Weighted Anderson clusters for a spin-(½, 1, ½) Heisenberg strip with three sites, ten squares and six hexagons per cell

Each cell n ∈ ℤ has spins aₙ, bₙ and cₙ of lengths ½, 1 and ½ (ħ = 1), and

H = Σₙ [aₙ·bₙ + bₙ·cₙ₊₁ + aₙ·cₙ + aₙ·aₙ₊₁ + cₙ·cₙ₊₁ + bₙ·bₙ₊₁ + cₙ·aₙ₊₂].

Bound the ground-state energy per cell, e, by sharing each coupling among its copies in a finite cluster, equally and then optimally.

Gaps and percentage ranges come from the printed, rounded bounds, and the ranges are rounded outwards (lower ends down, upper ends up).

If the translates of K add up to H, then e is at least K's lowest level. All bounds are verified and rounded outwards. On the consecutive sites b₁, c₁, a₂, b₂, c₂, a₃ (written b₁…a₃), equal shares give

K = a₂·b₂ + b₁·c₂ + a₂·c₂ + a₂·a₃ + c₁·c₂ + b₁·b₂ + c₁·a₃.

The sectors of K begin at −4.820 for total spin 0 (6 multiplets), −4.028 for 1 (13), −2.575 for 2 (11), −0.281 for 3 (5) and 3 for 4 (1). The lowest is a root of 2λ⁴ + 15λ³ + 24λ² − 13λ − 20. So e ≥ −4.820.

On c₁…c₃, equal shares give

K = (1/2) (a₂·b₂ + a₃·b₃ + a₂·c₂ + a₃·c₃ + c₁·c₂ + c₂·c₃) + b₂·c₃ + a₂·a₃ + b₂·b₃ + c₁·a₃.

The sectors of K begin at −4.482 for total spin ½ (19 multiplets), −3.746 for 3/2 (24), −2.209 for 5/2 (16), 0.020 for 7/2 (6) and 3 for 9/2 (1). So e ≥ −4.482.

The lowest multiplet has ⟨a₂·b₂⟩ = −0.519 and ⟨a₃·b₃⟩ = −0.527; ⟨a₂·c₂⟩ = −0.40 and ⟨a₃·c₃⟩ = −0.27; ⟨c₁·c₂⟩ = −0.45 and ⟨c₂·c₃⟩ = −0.33. To first order, moving part of a positive coupling to a copy with a higher mean raises the level, though the joint optimum need not follow this for every copy. Optimizing and rounding gives

K = 0.4 a₂·b₂ + 0.6 a₃·b₃ + b₂·c₃ + 0.1 a₂·c₂ + 0.9 a₃·c₃ + a₂·a₃ + 0.3 c₁·c₂ + 0.7 c₂·c₃ + b₂·b₃ + c₁·a₃.

The sectors of K begin at −4.445 for total spin ½, −3.907 for 3/2, −2.439 for 5/2, −0.143 for 7/2 and 3 for 9/2. So e ≥ −4.445.

Matrix-product states of bond dimension χ give e ≤ −3.295 (χ = 2), −3.583 (χ = 4), −3.677 (χ = 8), −3.713 (χ = 16), −3.722 (χ = 32) and −3.724 (χ = 48). For 8 of the 15 clusters tried, picked by their results, the table has the lower bound with equal shares, that level's total spin, and the bound with optimized shares. A gap is the distance to −3.724 as a fraction of |e| ≈ 3.724.

cluster | spins | states | equal shares | total spin | gap | optimized | gap | time
b₁…a₃ | 6 | 144 | −4.820 | 0 | 29% | −4.820 | 29% | 0.02 s
b₁…b₃ | 7 | 432 | −4.302 | 1 | 16% | −4.300 | 15% | 0.03 s
b₁…c₃ | 8 | 864 | −4.075 | 3/2 | 9.4% | −4.066 | 9.2% | 0.1 s
a₁…c₃ | 9 | 1728 | −4.124 | 1 | 11% | −4.059 | 9.0% | 0.3 s
b₁…a₄ | 9 | 1728 | −3.939 | 2 | 5.8% | −3.938 | 5.7% | 0.3 s
c₁…b₄ | 9 | 1728 | −4.331 | 0 | 16% | −4.184 | 12% | 0.3 s
b₁…b₄ | 10 | 5184 | −4.007 | 1 | 7.6% | −3.934 | 5.6% | 0.5 s
b₁…c₄ | 11 | 10368 | −3.990 | ½ | 7.1% | −3.923 | 5.3% | 2 s

So −3.923 ≤ e ≤ −3.724. The lower bound comes from the row b₁…c₄, by a separate certificate that is not printed.

On b₁…c₄, the rounded shares below, listed from left to right, prove e ≥ −3.92301. This cluster's −3.923 in the table above uses the shares before rounding. At the optimum, some state of the lowest level gives all copies of a term one mean. The means are uncertified.

term | copies' means at equal shares | new shares | common mean at the optimum | trial state
aₙ·bₙ | −0.66, −0.53, −0.72 | 0.33, 0.63, 0.04 | −0.641 | −0.635
bₙ·cₙ₊₁ | −0.66, −0.64, −0.68 | 0.4, 0.39, 0.21 | −0.651 | −0.635
aₙ·cₙ | −0.32, −0.29, −0.33 | 0.41, 0.54, 0.05 | −0.319 | −0.321
aₙ·aₙ₊₁ | −0.36, −0.31 | 0.51, 0.49 | −0.325 | −0.309
cₙ·cₙ₊₁ | −0.34, −0.30, −0.38 | 0.39, 0.48, 0.13 | −0.325 | −0.309
bₙ·bₙ₊₁ | −1.43, −1.13, −1.47 | 0.32, 0.49, 0.19 | −1.313 | −1.233
cₙ·aₙ₊₂ | −0.40, −0.32 | 0.53, 0.47 | −0.348 | −0.282

The classical energy is −3, so fluctuations deepen it by 24.1 to 30.8%. Linear spin-wave theory gives −3.6857, above [−3.923, −3.724].

With coupling J on cₙ·aₙ₊₂, the cluster c₁…c₃ has these rounded best shares. The upper bounds use χ ≤ 16.

J | equal-share bound | shares of aₙ·bₙ | aₙ·cₙ | cₙ·cₙ₊₁ | e ≥ | e ≤
0.25 | −4.234 | 0.7, 0.3 | 0.4, 0.6 | 0.3, 0.7 | −4.207 | −3.536
0.5 | −4.299 | 0.6, 0.4 | 0.3, 0.7 | 0.3, 0.7 | −4.272 | −3.587
1.5 | −4.723 | 0.3, 0.7 | 0, 1 | 0.4, 0.6 | −4.665 | −3.867
2 | −5.006 | 0.25, 0.75 | 0, 1 | 0.5, 0.5 | −4.914 | −4.049